The magnetization curve of a spin-(½, 3/2, ½) Heisenberg strip with three sites, one triangle and one pendant spin per cell

Each cell n ∈ ℤ has spins aₙ, bₙ and cₙ of lengths ½, 3/2 and ½ (ħ = 1), and

H = H₀ − h Sᶻ_total, with H₀ = Σₙ [aₙ·bₙ + aₙ·cₙ + cₙ·aₙ₊₁ + aₙ·aₙ₊₁].

Bound M, the ground state's Sᶻ per cell, for h ≥ 0.

Bounds on energies, M and h are rounded outwards (lower ones down, upper ones up). Widths come from the printed bounds.

Let e(h) be the ground-state energy per cell. At h = 1.6, the translates of

K = 0.5 a₁·b₁ + 0.5 a₂·b₂ + a₁·c₁ + c₁·a₂ + a₁·a₂ − 0.8 aᶻ₁ − 0.8 aᶻ₂ − 0.8 bᶻ₁ − 0.8 bᶻ₂ − 1.6 cᶻ₁

add up to H. The lowest sectors of K begin at −3.266 for total Sᶻ = 3/2 (20 states), −4.0683 for 5/2 (12), −4.040 for 7/2 (5) and −2.5 for 9/2 (1). So e(1.6) ≥ −4.069.

Below, L ≤ e comes in the same way from clusters of up to eight spins, with the best added operator that cancels between translates. These are separate certificates, which are not printed, and L(1.6) = −4.0281 improves on the bound from K. A matrix-product state with ⟨H₀⟩ ≤ ε and magnetization m (both rounded safely) gives e ≤ U = ε − hm, rounded up. Reversing all spins shows that M ≥ 0 for h > 0. A ground state at h is a trial state at h′, so (h′ − h)M ≤ U(h) − L(h′), and the best h′ on each side gives the last column. A cluster certificate proves M = 2.5 for h > 4.680.

h | ε | m | U | L | proved M
0 | −1.6261 | 1.5 | −1.6261 | −1.6309 | within ±1.51
0.4 | −1.6261 | 1.5 | −2.2261 | −2.2277 | 1.488 to 1.502
0.8 | −1.6261 | 1.5 | −2.8261 | −2.8277 | 1.4960 to 1.5025
1.2 | −1.6261 | 1.5 | −3.4261 | −3.4278 | 1.4980 to 1.5050
1.6 | −1.6261 | 1.5 | −4.0261 | −4.0281 | 1.49 to 1.74
2 | −1.1359 | 1.7698 | −4.6755 | −4.72 | 1.61 to 1.95
2.4 | −0.864 | 1.8946 | −5.411 | −5.46 | 1.72 to 2.04
2.8 | −0.6671 | 1.9707 | −6.185 | −6.234 | 1.83 to 2.11
3.2 | −0.5014 | 2.026 | −6.9846 | −7.037 | 1.90 to 2.18
3.6 | −0.288 | 2.0887 | −7.8073 | −7.869 | 1.96 to 2.24
4 | 0.0025 | 2.165 | −8.6575 | −8.73 | 2.02 to 2.31
4.4 | 0.4627 | 2.2741 | −9.5433 | −9.595 | 2.09 to 2.40
4.8 | 1.5 | 2.5 | −10.5 | −10.5 | 2.5

The trial energy −1.6261 − 1.5h exceeds L(0) by at most 0.0048 and L(1.6) by at most 0.002, so 1.5 − 0.0048/h ≤ M ≤ 1.5 + 0.002/(1.6 − h) in between. For 0.4 ≤ h ≤ 1.2, this keeps M within 1.488 to 1.505, where 3/2 is 3/5 of saturation. The trial state at h = 0 has, averaged over n, ⟨aᶻₙ⟩ = −0.274, ⟨bᶻₙ⟩ = 1.323, ⟨cᶻₙ⟩ = 0.450, ⟨aₙ·bₙ⟩ = −1.119, ⟨aₙ·cₙ⟩ = −0.274, ⟨cₙ·aₙ₊₁⟩ = −0.274 and ⟨aₙ·aₙ₊₁⟩ = 0.041.

At h = 0.8, the rows 0.4 and 1.6 give (−2.2277 + 2.8261)/0.4 ≤ M ≤ (−2.8261 + 4.0281)/0.8. That interval depends on the cluster (a run of sites in the order a₁, b₁, c₁, a₂, …) as follows.

best of up to three clusters of each length, by the sum of both L | L(0.4) | L(1.6) | M(0.8) | width, as a part of saturation | time
a₁…a₂ | −2.45 | −4.1 | 0.94 to 1.60 | 26% | 0.1 s
c₁…a₃ | −2.277 | −4.098 | 1.37 to 1.59 | 8.8% | 0.2 s
a₁…c₂ | −2.255 | −4.045 | 1.427 to 1.524 | 3.9% | 0.7 s
a₁…a₃ | −2.2289 | −4.0328 | 1.493 to 1.509 | 0.64% | 2 s
first table (up to 8 spins) | −2.2277 | −4.0281 | 1.4960 to 1.5025 | 0.26% | 5 s

The rounded table can't prove an exactly flat plateau, but it limits how wide one can be. A state of magnetization M has ⟨H₀⟩ ≥ L + hM for every row of the first table. To be a ground state it must lie at or below every trial energy, which is possible only between the fields listed here for chosen values of M.

M | ⟨H₀⟩ ≥ | lowest h | highest h
1/2 | −1.6309 | 0 | (−1.6261 + 1.6309)/(1.5 − 0.5) ≤ 0.01
3/2 | −1.6277 | 0 | (−1.1359 + 1.6277)/(1.7698 − 1.5) ≤ 1.83